Two-sided Dirac bounds for a muon bound to a Gaussian S nucleus

In the continuum in three dimensions (ħ = c = 1, unit mass), the radial Dirac equations are G′ + κG/r = (1 + E − V)F and F′ − κF/r = (1 − E + V)G, with V = −0.117 erf(0.75r)/r. This models a fixed nucleus with Z = 16, with rounded parameters and no other forces, and mc² is taken as 105.7 MeV. Bound the lowest level above −1 for κ = −1 (1s1/2), κ = −2 (2p3/2) and κ = 1 (2p1/2). Errors are relative to the binding energy 1 − E.

Bounds are rounded outwards (lower ones down, upper ones up). Errors come from the printed numbers.

Eliminating F shows that Q = ∫[(G′ + κG/r)²/(1 + E − V) + (1 − E + V)G²] dr vanishes on an eigenfunction. Its denominator is positive for E > −1, as V ≤ 0. Completing the square with any guess y(r) for −F/G gives Q ≥ ∫(1 + y²)(L − E)G² dr, where L = V + (1 − y² + y′ − 2κy/r)/(1 + y²). So E ≥ inf L. Since Q falls as E rises, any G with Q < 0 at a trial energy under 1 puts a level below it (Talman's minimax). Averages are taken in G². From a simple start, and with coefficients from convex optimization, each step adds the term that does best and can be rounded and proved in interval arithmetic, with near ties going to the shorter formula. A few of the others, picked by rank, are compared with it, using unrounded and uncertified optima. The tables give L at a few radii, the lower bound's error, and the time to round and prove it. Errors are measured from the middle of a validated node count's interval.

Take κ = −1 (1s1/2). As V ≥ −0.117/r, E ≥ √(1 − 0.117²) ≥ 0.99313 (3.6%).
1. With y = 0.0587, L = V + (0.99655431 + 0.1174/r)/1.00344569 ≥ 0.99313, tightest at r = ∞.
2. Adding r/√(4 + r²) removes 29% of the error. That gain would be 38% as large with e^(−0.5r) and under 1% with 1/(50 + r). With y = 0.04 + 0.0183r/√(4 + r²), y′ + 2y/r = 0.08/r + 0.0366(6 + r²)/(4 + r²)^(3/2) and L ≥ 0.9932, tightest at r ≈ 2.7 and 21.
3. Adding r e^(−2r) removes 83% of the error. That gain would be 59% as large with e^(−0.5r) and 20% with r/(10 + r). With y = 0.0195 + 0.0377r/√(4 + r²) − 0.0561r e^(−2r), y′ + 2y/r = 0.039/r + 0.0754(6 + r²)/(4 + r²)^(3/2) + 0.0561(2r − 3)e^(−2r) and L ≥ 0.993341, tightest at r ≈ 2.1 and 10.
4. Adding r/√(400 + r²) removes 71% of the error. That gain would be 99% as large with r e^(−0.2r) and 79% with r/(0.5 + r). With y = 0.0216 + 0.03518r/√(4 + r²) − 0.0628r e^(−2r) + 0.00081r/√(400 + r²), y′ + 2y/r = 0.0432/r + 0.07036(6 + r²)/(4 + r²)^(3/2) + 0.0628(2r − 3)e^(−2r) + 0.00162(600 + r²)/(400 + r²)^(3/2) and L ≥ 0.9933619, tightest at r ≈ 9.1 and 32.
A node count gives 0.99337064 < E < 0.99337065.
step | L(2) | L(5.9) | L(12) | L(21) | L(40) | error | time
1 | 0.99511 | 0.99313 | 0.99313 | 0.99313 | 0.99313 | 3.6% | 10 ms
2 | 0.99391 | 0.99329 | 0.99322 | 0.99321 | 0.99321 | 2.6% | 80 ms
3 | 0.993346 | 0.993376 | 0.993345 | 0.993375 | 0.993414 | 0.45% | 0.2 s
4 | 0.9934335 | 0.9933634 | 0.9933628 | 0.9933632 | 0.9933627 | 0.13% | 0.3 s
G = r e^(−0.11r) has ⟨V⟩ ≈ −0.01264626 and ⟨0.11²/(1.993386 − V)⟩ ≈ 0.00603196, whose sum is below −0.006614, so E ≤ 0.993386 (0.23%). G = r e^(−0.114√(r² + 1.44)) has ⟨V⟩ ≈ −0.012939672 and ⟨(0.114r/√(1.44 + r²))²/(1.993372 − V)⟩ ≈ 0.006311584, whose sum is below −0.006628, so E ≤ 0.993372 (0.020%). The Schrödinger equation gives about 0.9933876, rest mass included, which these bounds exclude even without the node count.

Take κ = −2 (2p3/2). As V ≥ −0.117/r, E ≥ √(1 − (0.117/2)²) ≥ 0.998287408 (0.0031%).
1. With y = 0.0292751, y′ + 4y/r = 0.1171004/r and L ≥ 0.998287404, tightest at r = ∞.
A node count gives 0.9982874615 < E < 0.9982874617.
step | L(10) | L(24) | L(40) | L(62) | L(100) | error | time
1 | 0.998287418 | 0.998287410 | 0.998287408 | 0.998287407 | 0.998287406 | 0.0034% | 9 ms
G = r² e^(−0.059r) has ⟨V⟩ ≈ −0.00345144516 and ⟨0.059²/(1.99828755 − V)⟩ ≈ 0.00173898967, whose sum is below −0.00171245, so E ≤ 0.99828755 (0.0052%).

Take κ = 1 (2p1/2).
1. With y = −1.43/r + 0.028, y′ − 2y/r = 4.29/r² − 0.056/r and L ≥ 0.998225, tightest at r ≈ 31.
2. Adding 1/(2 + r) removes 97% of the error. That gain would be 99% as large with r/(25 + r²). With y = −1.4086/r + 0.029336 − 0.0919/(2 + r), y′ − 2y/r = 4.2258/r² − 0.058672/r + 0.0919(4 + 3r)/(r(2 + r)²) and L ≥ 0.9982802, tightest at r ≈ 27 and ∞.
3. Adding 1/(5 + r) removes 90% of the error. That gain would be 98% as large with r/√(100 + r²). With y = −1.386/r + 0.029319 − 0.1518/(2 + r) + 0.03883/(5 + r), y′ − 2y/r = 4.158/r² − 0.058638/r + 0.1518(4 + 3r)/(r(2 + r)²) − 0.03883(10 + 3r)/(r(5 + r)²) and L ≥ 0.99828151, tightest at r ≈ 46.
A node count gives 0.9982816565 < E < 0.9982816566.
step | L(10) | L(24) | L(40) | L(62) | L(100) | error | time
1 | 0.999008 | 0.998241 | 0.998236 | 0.998277 | 0.998324 | 3.3% | 50 ms
2 | 0.9983096 | 0.9982803 | 0.9982806 | 0.9982810 | 0.9982810 | 0.085% | 0.2 s
3 | 0.99828269 | 0.99828158 | 0.99828152 | 0.99828154 | 0.99828167 | 0.0085% | 0.3 s
G = r² e^(−0.059r) has ⟨V⟩ ≈ −0.00345144516 and ⟨(3/r − 0.059)²/(1.9982817 − V)⟩ ≈ 0.00173314073, whose sum is below −0.0017183, so E ≤ 0.9982817 (0.0025%). G = r^1.99 e^(−0.0586r) has ⟨V⟩ ≈ −0.00344526996 and ⟨(2.99/r − 0.0586)²/(1.99828167 − V)⟩ ≈ 0.00172693157, whose sum is below −0.00171833, so E ≤ 0.99828167 (0.00078%).

Without the node counts, the best bounds above put E(−2) − E(−1) between 0.5195 and 0.5207 MeV, and E(1) − E(−2) between −0.000639 and −0.000606 MeV, which fixes the sign of this spin–orbit splitting.